Lehmann's bounds on three ¹Σ⁺ levels of two electrons on charges 5/2 and 1 at R = 0.6 bohr

Two electrons move in the continuum around fixed point charges: X(1) and X(2) are a distance R apart, where R = 0.6. In atomic units Ĥ = h₁ + h₂ + 1/r₁₂, with h = −∇²/2 − (5/2)/r_X(1) − 1/r_X(2). Energies omit the Coulomb energy among the centres, (5/2)/0.6 ≈ 4.167. The point group is C∞v, of whose rotations about the z axis only multiples of 45° are used to sort the states. In the sector ¹Σ⁺ (totally symmetric), the levels are E₀ ≤ E₁ ≤ …, with each multiplet counted once. Enclose the lowest few together.

Energy bounds are rounded outwards (lower ones and ρ down, upper ones up), and certified gaps are rounded up. Heights above E₀ and their percentages come from the printed bounds.

The states of h below −0.32 are counted by the eigenvalues above 1 of its Birman–Schwinger kernel. Expanding that in 1300 Sturmians, with a bound on the rest, shows that eigenvalue number 31 is at most 0.894, so there are only 30: 10×σ + 6×π + 3×δ + φ. Gaussian orbitals |i⟩ approximate those, and 5×σ + 3×π + δ more allow for correlation. Bounds on their residuals prove h ≥ Σ eᵢ|i⟩⟨i| − 0.32(1 − P), where P projects on all 43. These are the main ones used below, with their radius about the centre of charge, their mean inverse distance from each kind of centre (which shows where they sit) and their e:

orbital | √⟨r²⟩ | ⟨1/r_X(1)⟩ | ⟨1/r_X(2)⟩ | e
1σ | 0.628 | 2.62 | 1.74 | −4.715
2σ | 1.43 | 0.99 | 1.13 | −1.689
3σ | 2.11 | 0.75 | 0.62 | −1.334
4σ | 3.6 | 0.42 | 0.45 | −0.723
5σ | 3.2 | 0.40 | 0.40 | −0.689
6σ | 4.5 | 0.35 | 0.31 | −0.620
7σ | 6.7 | 0.23 | 0.24 | −0.400

Without repulsion a configuration has its bare energy, the sum of its e. A state with an electron outside P is only known to lie above −4.715 − 0.32 = −5.035, a ceiling on every bound from these orbitals. Bazley's projection restores part of the repulsion: by Cauchy–Schwarz, 1/r₁₂ is at least the operator that is (Q r₁₂ Q)⁻¹ on a set Q of configurations and 0 elsewhere, so that replacement lowers every level.

Alone in Q, a configuration is lifted by 1/⟨r₁₂⟩, which is less than its true ⟨1/r₁₂⟩, while the others stay at their bare energies. The lowest few are:

sector | configuration | bare | ⟨r₁₂⟩ | bare + 1/⟨r₁₂⟩ | ⟨1/r₁₂⟩
¹Σ⁺ | (1σ)² | −4.715 − 4.715 = −9.430 | 0.7947 | −8.17 | 1.69
¹Σ⁺ | 1σ 2σ | −4.715 − 1.689 = −6.404 | 1.344 | −5.66 | 1.03
¹Σ⁺ | 1σ 3σ | −4.715 − 1.334 = −6.049 | 2.009 | −5.55 | 0.700
¹Σ⁺ | 1σ 4σ | −4.715 − 0.723 = −5.438 | 3.424 | −5.15 | 0.420
¹Σ⁺ | 1σ 5σ | −4.715 − 0.689 = −5.404 | 3.012 | −5.07 | 0.398
¹Σ⁺ | 1σ 6σ | −4.715 − 0.620 = −5.335 | 4.243 | −5.10 | 0.333
¹Σ⁺ | 1σ 7σ | −4.715 − 0.400 = −5.115 | 6.338 | −4.96 | 0.230

That projection supplies a ρ ≤ Eₙ. Take the lowest n Ritz functions ψ of K correlated Gaussians, with upper bounds λ and residuals r = (Ĥ − λ)ψ. If their matrix of (Ĥ − x)(Ĥ − ρ) has k negative eigenvalues, then at least k levels lie between x and ρ, so Eₙ₋ₖ > x. That is Lehmann's bound. Even with half its kinetic energy, h is certified to stay above −8.1. So with T the electrons' kinetic energy and any s > 0, Ĥ + c ≥ (T + s)/2 for c = 16.2 + s/2. Dividing the product by Ĥ + c gives a weighted bound, in which (ρ + c)μ takes the place of ‖r‖² when x is near λ, for a certified μ ≥ 2⟨r|(T + s)⁻¹|r⟩. For comparison, "one by one" estimates the gap from applying that to single functions from the top down, each taking as its ρ the better of the result for the level above and Bazley's bound on it.

¹Σ⁺ has 15·16/2 (σ⊗σ) + 9·10/2 (π⊗π) + 4·5/2 (δ⊗δ) + 1·2/2 (φ⊗φ) = 176 configurations. With Q made from the lowest orbitals:

orbitals | size of Q | E₀ ≥ | E₁ ≥ | E₂ ≥ | E₃ ≥
1 | 1 | −8.172 | −6.404 | −6.049 | −5.438
2 | 3 | −8.161 | −6.049 | −5.654 | −5.438
4 | 4 | −8.156 | −6.049 | −5.654 | −5.438
5 | 7 | −8.128 | −5.655 | −5.519 | −5.438
7 | 16 | −8.125 | −5.639 | −5.519 | −5.335
13 | 22 | −8.122 | −5.637 | −5.518 | −5.335
17 | 52 | −8.114 | −5.632 | −5.507 | −5.109
30 | 83 | −8.111 | −5.631 | −5.503 | −5.109
36 | 117 | −8.072 | −5.612 | −5.486 | −5.100
43 | 176 | −7.940 | −5.567 | −5.456 | −5.085

Take n = 3, ρ = −5.085, s = 5 and c = 18.7. In brackets is each Ritz value's gap to its weighted lower bound, with both rounded outwards:

K | λ₀ | λ₁ | λ₂ | seconds
12 | −7.818 (1.269) | −5.447 (3.094) | −5.391 (2.499) | 0.5
24 | −7.854 (0.129) | −5.525 (1.119) | −5.429 (0.969) | 1.1
48 | −7.863 (0.019) | −5.542 (0.218) | −5.440 (0.130) | 2.6
96 | −7.8651 (0.0018) | −5.545 (0.018) | −5.442 (0.014) | 8.0
192 | −7.86524 (0.00015) | −5.5458 (0.0017) | −5.4423 (0.0016) | 23
384 | −7.865251 (0.000018) | −5.54587 (0.00027) | −5.44239 (0.00019) | 96

At K = 384, the certified gaps compare with the estimates from the matrix's diagonal alone:

level | ‖r‖²/(ρ − λ) | unweighted gap | μ(ρ + c)/(ρ − λ) | weighted gap | one by one
E₀ | 0.253/2.780251 ≈ 0.091 | 0.092 | 3.43×10⁻⁶·13.615/2.780251 ≈ 1.7×10⁻⁵ | 0.000018 | 1.9×10⁻⁵
E₁ | 0.289/0.46087 ≈ 0.63 | 0.69 | 8.65×10⁻⁶·13.615/0.46087 ≈ 0.00026 | 0.00027 | 0.0011
E₂ | 0.280/0.35739 ≈ 0.78 | 0.74 | 4.97×10⁻⁶·13.615/0.35739 ≈ 0.00019 | 0.00019 | 0.00019

level | leading configurations (uncertified) | best enclosure | height above E₀
E₀ | (1σ)² 97% | [−7.865269, −7.865251] | —
E₁ | 1σ 2σ 83%, 1σ 4σ 13% | [−5.54614, −5.54587] | [2.319111, 2.319399] (±0.0062%)
E₂ | 1σ 3σ 85%, 1σ 6σ 11% | [−5.44258, −5.44239] | [2.422671, 2.422879] (±0.0043%)